Lower bounds from smaller clusters, for an exciton on a neutral donor with hole mass 1 and electron mass 20 in a plane

Four point charges move in a continuous plane, with H = Σ pᵢ²/2mᵢ + Σᵢ<ⱼ qᵢqⱼ/rᵢⱼ and ħ = 1. Particles 1 to 4 have charges +1, −1, −1, +1 and masses ∞, 20, 20, 1. E is the bottom of the spectrum, with identical particles symmetric in space. Labels such as 12 name groups of particles. Bound E by splitting H.

Bounds are rounded outwards (lower ones down, upper ones up). Gaps, and percentages of them, come from the printed numbers.

If H is split into pieces, E is at least the sum of their ground energies. An attraction −g/r with kinetic energy νk²/2, where the momentum k is conjugate to the separation, has the ground energy −2g²/ν. An isolated pair has ν = 1/mᵢ + 1/mⱼ:
attracting pairs | g | ν | energy alone
12, 13 | 1 | 0.05 | −40
24, 34 | 1 | 1.05 | −40/21

Drop the repulsions (14, 23) and divide each particle's kinetic energy equally among its attractions. Rounded down, the pairs get ν₁₂ = ν₁₃ = 0.025; ν₂₄ = ν₃₄ = 0.525, so E ≥ −2[2 × 1/0.025 + 2 × 1/0.525] ≥ −167.62. Better, particle 2 gives all to 12; 3 gives all to 13; 4 gives 0.5 to 24 and 0.5 to 34. Then ν₁₂ = ν₁₃ = 0.05; ν₂₄ = ν₃₄ = 0.5, and E ≥ −2[2 × 1/0.05 + 2 × 1/0.5] = −88.00. Letting each k mix in the other particles' momenta was found to gain under 2%.

A triple can also keep part of a repulsion. Each takes a positive part of the kinetic form, which fixes its three ν (rounded here, with their shares of the isolated values; the rest of each is spent in triples that lack that pair). Its energy is at least inf (hφ)/φ for its Hamiltonian h and any φ > 0 (Barta). Here log φ is a polynomial of 255 terms in compactified distances, and Bernstein expansions verify the infimum. With optimized shares:
123: potential −0.91/r₁₂ − 0.91/r₁₃ + 1/r₂₃, with ν₁₂ = 0.04436 (89%), ν₁₃ = 0.04436 (89%), ν₂₃ = 0.08777 (88%). Its pair 12 alone would have −37.34, and the triple is above −40.128.
124 (and likewise 134): potential −0.09/r₁₂ − 0.88/r₂₄ + 0.5/r₁₄, with ν₁₂ = 0.005630 (11%), ν₂₄ = 0.427863 (41%), ν₁₄ = 0.401536 (40%). Its pair 24 alone would have −3.620, and the triple is above −3.932.
234: potential −0.12/r₂₄ − 0.12/r₃₄, with ν₂₄ = 0.1933 (18%), ν₃₄ = 0.1933 (18%), ν₂₃ < 0.0001. Its pair 24 alone would have −0.149, and the triple is above −0.599.
So E ≥ −40.128 − 2 × 3.932 − 0.599 ≥ −48.60.

From above, 200 correlated Gaussians give E ≤ −46.75, in ball arithmetic. Relative to that energy:
pieces | E ≥ | gap | seconds
pairs, equal shares | −167.62 | 259% | –
pairs, tuned shares | −88.00 | 88% | –
triples | −48.60 | 4.0% | 89
Thus −48.60 ≤ E ≤ −46.75, from the row for triples. Triples close 96% of the gap that pairs leave.

The rest is uncertified. The triples' own trial energies add up to −47.39, so up to about 65% of their gap comes from bounding them, and the rest from the splitting. With the repulsions dropped, the best triples would give about −87.0. In the Gaussian state the repulsion is 3.78 (14) and 23.7 (23), or 67% of the pairs' gap of 41.25. Each triple's mean in that state exceeds its bound. The last column is the loss, relative to |E|, of the best splitting without that triple and its copies.
triple | mean | excess, over all copies | loss without it
123 | −39.637 | 0.491 | 71%
124 (×2) | −3.285 | 1.294 | 9.3%
234 | −0.552 | 0.047 | under 0.5%

The relaxations' optimal ⟨1/r⟩, beside the Gaussian state's:
pairs | coupling | triples' optimum | Gaussians
12, 13 | −1 | 55 | 56.7
14 | +1 | 3.3 | 3.78
23 | +1 | 21 | 23.7
24, 34 | −1 | 4.5 | 3.82